A two-dimensional donor in a disc with a magnetic field: hypervirial bounds

In effective atomic units, H = ½(−i∇ + A)² − 1/r acts in the 2D continuum region r < 8, with ψ = 0 at r = 8. The vector potential A_φ = 0.025r describes a uniform field B = 0.05. States go as e^(imφ). Use moments of the density to locate E, the lowest level with m = −2, and its force on the wall at r = R = 8, meaning −∂E/∂R at fixed potential. Levels are counted within that sector.

Bounds, including intermediate ones, are rounded outwards (lower ones down, upper ones up), and the e at which the search starts is rounded down. Gaps come from the printed numbers.

Here ½(m/r + A_φ)² = 2/r² − 0.05 + 0.0003125r². With r = 8x and e = 128E, u = √r × (radial function) obeys −u″ + Qu = eu, where Q = (15/4)/x² − 16/x − 32/5 + (64/25)x². Let ∫u² dx = 1 and w = u′(1)². For g(0) = 0, the commutator with g∂ + ∂g gives ⟨Dg⟩ = g(1)w, where Dg = ½g‴ + 2(e − Q)g′ − Q′g. So
  g = x: w = 2e + 16⟨1/x⟩ + 64/5 − (256/25)⟨x²⟩
  g = x²: w = 4e⟨x⟩ − (15/2)⟨1/x⟩ + 48 + (128/5)⟨x⟩ − (384/25)⟨x³⟩
  g = x³: w = 6e⟨x²⟩ − 12 + 80⟨x⟩ + (192/5)⟨x²⟩ − (512/25)⟨x⁴⟩
  g = x⁴: w = 8e⟨x³⟩ − (21/2)⟨x⟩ + 112⟨x²⟩ + (256/5)⟨x³⟩ − (128/5)⟨x⁵⟩
  g = x⁵: w = 10e⟨x⁴⟩ + 144⟨x³⟩ + 64⟨x⁴⟩ − (768/25)⟨x⁶⟩
  g = x⁶: w = 12e⟨x⁵⟩ + (45/2)⟨x³⟩ + 176⟨x⁴⟩ + (384/5)⟨x⁵⟩ − (896/25)⟨x⁷⟩
  g = x⁷: w = 14e⟨x⁶⟩ + 60⟨x⁴⟩ + 208⟨x⁵⟩ + (448/5)⟨x⁶⟩ − (1024/25)⟨x⁸⟩
  g = x⁸: w = 16e⟨x⁷⟩ + (231/2)⟨x⁵⟩ + 240⟨x⁶⟩ + (512/5)⟨x⁷⟩ − (1152/25)⟨x⁹⟩
If Dg > 0 inside and g(1) ≤ 0, the two sides have opposite signs, so no level has that e. Dg is linear in e, so checking two energies excludes all between. The windows below are placed knowing the levels, from local-energy bounds.

The terms −0.05 + 0.0003125r² are at least −0.05. Removing the wall at r = 8 lowers every level, to the Coulomb level n = 2 + 1/2 = 5/2, so E ≥ −1²/(2·2.5²) − 0.05 = −0.1300. The search therefore starts at e = −17.

g = x + 2x² − 25x³ + 48x⁴ − 36x⁵ + 10x⁶ has g(1) = 0 and
  x·Dg = e(2x + 8x² − 150x³ + 384x⁴ − 360x⁵ + 120x⁶) + 1 + (2044/5)x − (12264/5)x² + (110144/25)x³ − (63303/25)x⁴ − 32x⁵ − (2304/5)x⁶ + (27648/25)x⁷ − (1792/5)x⁸.
At e = −17 that is 1 + (1874/5)x − (12944/5)x² + (173894/25)x³ − (226503/25)x⁴ + 6088x⁵ − (12504/5)x⁶ + (27648/25)x⁷ − (1792/5)x⁸, which stays above 0.9 on 0 < x < 1, coming closest near x = 0.
At e = −15 that is 1 + (1894/5)x − (12864/5)x² + (166394/25)x³ − (207303/25)x⁴ + 5368x⁵ − (11304/5)x⁶ + (27648/25)x⁷ − (1792/5)x⁸, which stays above 0.54 on 0 < x < 1, coming closest near x = 0.49.
This excludes −17 ≤ e ≤ −15.

g = x − 5x² + 63x³ − 239x⁴ + 371x⁵ − 261x⁶ + 70x⁷ has g(1) = 0 and
  x·Dg = e(2x − 20x² + 378x³ − 1912x⁴ + 3710x⁵ − 3132x⁶ + 980x⁷) + 107/2 − (4916/5)x + (14843/2)x² − (608976/25)x³ + (70783/2)x⁴ − (482056/25)x⁵ + (3168/5)x⁶ − (128128/25)x⁷ + (233856/25)x⁸ − (14336/5)x⁹.
At e = −15 that is 107/2 − (5066/5)x + (15443/2)x² − (750726/25)x³ + (128143/2)x⁴ − (1873306/25)x⁵ + (238068/5)x⁶ − (495628/25)x⁷ + (233856/25)x⁸ − (14336/5)x⁹, which stays above 0.77 on 0 < x < 1, coming closest near x = 0.18.
At e = −11 that is 107/2 − (5026/5)x + (15283/2)x² − (712926/25)x³ + (112847/2)x⁴ − (1502306/25)x⁵ + (175428/5)x⁶ − (397628/25)x⁷ + (233856/25)x⁸ − (14336/5)x⁹, which stays above 0.091 on 0 < x < 1, coming closest near x = 0.48.
This excludes −15 ≤ e ≤ −11.

g = x + 2x² − 93x³ + 289x⁴ − 1102x⁶ + 1746x⁷ − 1096x⁸ + 253x⁹ has g(1) = 0 and
  x·Dg = e(2x + 8x² − 558x³ + 2312x⁴ − 13224x⁶ + 24444x⁷ − 17536x⁸ + 4554x⁹) + 1 + (6124/5)x − (104233/10)x² + (719664/25)x³ − (250723/25)x⁴ − (2182184/25)x⁵ + 144548x⁶ − (290112/5)x⁷ − (97968/25)x⁸ − (1059264/25)x⁹ + (1262592/25)x¹⁰ − (64768/5)x¹¹.
At e = 1 that is 1 + (6134/5)x − (104153/10)x² + (705714/25)x³ − (192923/25)x⁴ − (2182184/25)x⁵ + 131324x⁶ − (167892/5)x⁷ − (536368/25)x⁸ − (945414/25)x⁹ + (1262592/25)x¹⁰ − (64768/5)x¹¹, which stays above 0.9 on 0 < x < 1, coming closest near x = 0.
At e = 8 that is 1 + (6204/5)x − (103593/10)x² + (608064/25)x³ + (211677/25)x⁴ − (2182184/25)x⁵ + 38756x⁶ + (687648/5)x⁷ − (3605168/25)x⁸ − (148464/25)x⁹ + (1262592/25)x¹⁰ − (64768/5)x¹¹, which stays above 0.63 on 0 < x < 1, coming closest near x = 0.74.
This excludes 1 ≤ e ≤ 8.

Local-energy bounds show that the lowest level is the only one between e = −11 and 1, with the next Δ ≈ 38.1 higher. For each degree of g, linear programs extend chains of excluded windows inwards from those two values until the steps become small, each aimed part of the way to the known level and checked exactly. On what is left, any g with g(1) = 1 puts w between the extremes of Dg.
degree | new windows | e ≥ | e ≤ | gap/Δ | w ≥ | w ≤ | seconds
4 | 0 | −11 | 1 | 0.31 | 19 | 45 | 0.06
6 | 0 | −11 | 1 | 0.31 | 19 | 45 | 0.09
8 | 11 | −9.3 | −7.6 | 0.045 | 23.5 | 26.7 | 0.3
10 | 11 | −8.83 | −8.67 | 0.0042 | 24.28 | 24.58 | 0.3
12 | 16 | −8.7608 | −8.7540 | 1.8e-4 | 24.417 | 24.431 | 0.6
14 | 26 | −8.75703 | −8.75619 | 2.2e-5 | 24.4244 | 24.4262 | 1
The best of these give −0.0684143 ≤ E ≤ −0.0684077, and the force w/(2R³) = w/1024 lies between 0.0238519 and 0.0238538.

The eigenfunction has e ≈ −8.76, ⟨1/x⟩ ≈ 2.030, ⟨x⟩ ≈ 0.5484 and ⟨x²⟩ ≈ 0.3263 (uncertified), so the first relation reads w ≈ −17.52 + 32.48 + 12.80 − 3.34 ≈ 24.4.